Order of two Bloch levels at M in a simple cubic lattice with space group P4̄3m

A particle in the infinite continuum has H = −∇² + V, with

V = 3 C₁ + 0.5 C₂
C₁ = sin x sin y sin z
C₂ = cos 2x cos y + cos 2x cos z + cyclic

Lengths are in units of a/2π and energies of (2πħ/a)²/2m, for a cube of side a. Reciprocal vectors G = (h, j, l) have integer entries, and |G|² = h² + j² + l².

At Bloch vector k = (1/2, 1/2, 0), sector A is even under (x, y, z) → (−y, −x, z) and (−x, y, −z). Sector B is odd under (−y, −x, z) and (−x, −y, z). Bound their lowest levels, E_A and E_B, and Δ = E_B − E_A. “+ cyclic” adds the two images, under x → y → z → x, of all the terms before it in its sum.

Bounds are rounded outwards (lower ones down, upper ones up), and each term in a sum's upper bound is rounded up. Percentages, and bounds on Δ for this V, come from the printed numbers.

Term by term V ≥ −(3×1 + 0.5×6) = −6, and subdividing the cell proves V ≥ v = −3.39.

Sector A has symmetrized waves of kinetic energy 0.5, 1.5, 1.5, …, of which twelve are needed.

function | kinetic energy t | mean square
f₁ = cos(x/2) cos(y/2) | 0.5 | 1/4
f₂ = sin(x/2) sin(y/2) sin z | 1.5 | 1/8
f₃ = cos(3x/2) cos(y/2) + cos(x/2) cos(3y/2) | 2.5 | 1/2
f₄ = cos(3x/2) cos(y/2) cos z + cos(x/2) cos(3y/2) cos z | 3.5 | 1/4
f₅ = sin(3x/2) sin(y/2) sin z + sin(x/2) sin(3y/2) sin z | 3.5 | 1/4
f₆ = cos(3x/2) cos(3y/2) | 4.5 | 1/4
f₇ = cos(x/2) cos(y/2) cos 2z | 4.5 | 1/8
f₈ = sin(3x/2) sin(3y/2) sin z | 5.5 | 1/8
f₉ = cos(5x/2) cos(y/2) + cos(x/2) cos(5y/2) | 6.5 | 1/2
f₁₀ = cos(3x/2) cos(y/2) cos 2z + cos(x/2) cos(3y/2) cos 2z | 6.5 | 1/4
f₁₁ = cos(5x/2) cos(y/2) cos z + cos(x/2) cos(5y/2) cos z | 7.5 | 1/4
f₁₂ = cos(5x/2) cos(3y/2) + cos(3x/2) cos(5y/2) | 8.5 | 1/2

C₁f₁ = (1/4) f₂ + (1/4) f₅ + (1/4) f₈
C₂f₁ = (1/4) f₃ + (1/2) f₄ + (1/2) f₆ + f₇ + (1/4) f₉ + (1/2) f₁₀ + (1/2) f₁₁ + (1/4) f₁₂
Vf₁ = 0.75 f₂ + 0.125 f₃ + 0.25 f₄ + 0.75 f₅ + 0.25 f₆ + 0.5 f₇ + 0.75 f₈ + 0.125 f₉ + 0.25 f₁₀ + 0.25 f₁₁ + 0.125 f₁₂

So f₁ has energy θ = 0.5, and squared couplings (after normalization) w₂ = 0.75²/2 = 0.28125, w₃ = 0.125²×2 = 0.03125, w₄ = 0.25² = 0.0625, w₅ = 0.75² = 0.5625, w₆ = 0.25² = 0.0625, w₇ = 0.5²/2 = 0.125, w₈ = 0.75²/2 = 0.28125, w₉ = 0.125²×2 = 0.03125, w₁₀ = 0.25² = 0.0625, w₁₁ = 0.25² = 0.0625 and w₁₂ = 0.125²×2 = 0.03125. W = V − v is nonnegative with mean 3.39 in f₁, so Cauchy–Schwarz gives W ≥ |Wf₁⟩⟨Wf₁|/⟨f₁, Wf₁⟩ (Aronszajn). This rank-one term lifts the lowest level of −∇² + v from −2.89 to at least E, for any E between that and the next level, −1.89, at which Σ w/(t + v − E) ≤ 3.39²/(E + 2.89) − 3.39. At E = −1.93 the left side is 0.28125/0.04 + 0.03125/1.04 + 0.625/2.04 + 0.1875/3.04 + 0.28125/4.04 + 0.09375/5.04 + 0.0625/6.04 + 0.03125/7.04 ≤ 7.032 + 0.031 + 0.307 + 0.062 + 0.070 + 0.019 + 0.011 + 0.005 = 7.537 and the right is at least 8.58, so E_A ≥ −1.93. V averages 0.25 in f₂, so f₁ + u f₂ has energy (0.5 + 0.75 u + 0.875 u²)/(1 + 0.5 u²), and u = −0.52 gives E_A ≤ 0.31.

Sector B starts at t = 0.5, 1.5, 1.5, …, of which ten are needed.

function | t | mean square
g₁ = sin(x/2 + y/2) | 0.5 | 1/2
g₂ = sin(x/2 + y/2) sin z | 1.5 | 1/4
g₃ = sin(3x/2 + y/2) + sin(x/2 + 3y/2) | 2.5 | 1
g₄ = sin(3x/2 − y/2) sin z − sin(x/2 − 3y/2) sin z | 3.5 | 1/2
g₅ = sin(3x/2 − y/2) cos z − sin(x/2 − 3y/2) cos z | 3.5 | 1/2
g₆ = sin(3x/2 + 3y/2) sin z | 5.5 | 1/4
g₇ = sin(5x/2 − y/2) − sin(x/2 − 5y/2) | 6.5 | 1
g₈ = sin(3x/2 + y/2) cos 2z + sin(x/2 + 3y/2) cos 2z | 6.5 | 1/2
g₉ = sin(5x/2 + y/2) cos z + sin(x/2 + 5y/2) cos z | 7.5 | 1/2
g₁₀ = sin(5x/2 + 3y/2) + sin(3x/2 + 5y/2) | 8.5 | 1

C₁g₁ = (1/4) g₂ + (1/4) g₄ − (1/4) g₆
C₂g₁ = −(1/4) g₃ − (1/2) g₅ + (1/4) g₇ + (1/2) g₈ + (1/2) g₉ + (1/4) g₁₀
Vg₁ = 0.75 g₂ − 0.125 g₃ + 0.75 g₄ − 0.25 g₅ − 0.75 g₆ + 0.125 g₇ + 0.25 g₈ + 0.25 g₉ + 0.125 g₁₀

Here θ = 0.5, and w₂ = 0.75²/2 = 0.28125, w₃ = 0.125²×2 = 0.03125, w₄ = 0.75² = 0.5625, w₅ = 0.25² = 0.0625, w₆ = 0.75²/2 = 0.28125, w₇ = 0.125²×2 = 0.03125, w₈ = 0.25² = 0.0625, w₉ = 0.25² = 0.0625 and w₁₀ = 0.125²×2 = 0.03125. Now W has mean 3.39, and E = −1.93 lies between −2.89 and −1.89. The sum is 0.28125/0.04 + 0.03125/1.04 + 0.625/2.04 + 0.28125/4.04 + 0.09375/5.04 + 0.0625/6.04 + 0.03125/7.04 ≤ 7.032 + 0.031 + 0.307 + 0.070 + 0.019 + 0.011 + 0.005 = 7.475, against 3.39²/0.96 − 3.39 ≥ 8.58, so E_B ≥ −1.93. V averages 0 in g₂, so g₁ + u g₂ has energy (0.5 + 0.75 u + 0.75 u²)/(1 + 0.5 u²), and u = −0.61 gives E_B ≤ 0.28.

So far −2.24 ≤ Δ ≤ 2.21, which leaves the order open. Now let P project on a sector's n functions of least kinetic energy, listed above or not. Ritz's upper bound ignores the rest. Schur's lower bound keeps the couplings to them, but lowers V to −3.39 among them. Aronszajn's lowers W = V + 3.39 ≥ 0 to WP(PWP)⁻¹PW, and also bounds the second level, which Temple's inequality needs.

sector | n | Ritz (upper) | Schur | Aronszajn | Temple | (upper − best lower)/splitting | time
A | 1 | 0.50 | −2.03 | −1.93 | no bound | 7089% | 5 ms
A | 3 | 0.31 | −1.25 | −1.02 | no bound | 3880% | 4 ms
A | 9 | −0.03 | −0.26 | −0.23 | −0.53 | 583% | 6 ms
A | 23 | −0.136 | −0.150 | −0.149 | −0.213 | 38% | 7 ms
A | 55 | −0.146409 | −0.146493 | −0.146491 | −0.147441 | 0.24% | 15 ms
A | 124 | −0.14648066 | −0.14648096 | −0.14648096 | −0.14648723 | 0.00088% | 43 ms
B | 1 | 0.50 | −2.03 | −1.93 | no bound | 7089% | 4 ms
B | 3 | 0.28 | −1.20 | −0.99 | no bound | 3705% | 4 ms
B | 9 | 0.03 | −0.28 | −0.23 | −1.01 | 759% | 6 ms
B | 20 | −0.080 | −0.129 | −0.125 | −0.308 | 131% | 8 ms
B | 49 | −0.1109 | −0.1125 | −0.1125 | −0.1268 | 4.7% | 19 ms
B | 117 | −0.112183 | −0.112207 | −0.112207 | −0.112618 | 0.070% | 57 ms
B | 264 | −0.11220378 | −0.11220383 | −0.11220384 | −0.11220522 | 0.00015% | 0.2 s

Hence 0.03427683 ≤ Δ ≤ 0.03427718, and A is lower. Among all the levels at this k (uncertified), E_A is band 1 and E_B is shared by bands 2 and 3.

First-order perturbation theory gives Δ = 0, missing the splitting. Second order gives 0.5 − 0.28125/1 − 0.03125/2 − 0.625/3 − 0.1875/4 − 0.28125/5 − 0.09375/6 − 0.0625/7 − 0.03125/8 ≈ −0.1368 for A, which is provably too high, by about 28% of |Δ|. For B it gives 0.5 − 0.28125/1 − 0.03125/2 − 0.625/3 − 0.28125/5 − 0.09375/6 − 0.0625/7 − 0.03125/8 ≈ −0.0899, which is provably too high, by about 65% of |Δ|.

By Hellmann–Feynman, ⟨C⟩ is a level's slope in that term's amplitude. Every term has mean 0 in f₁ and g₁. The means in the converged states are uncertified, and the last column is proved.

term | mean in state A | in state B | Δ without the term
C₁ | −0.35 | −0.36 | [0.0300, 0.0301]
C₂ | −0.36 | −0.28 | [−0.000001, 0.000001]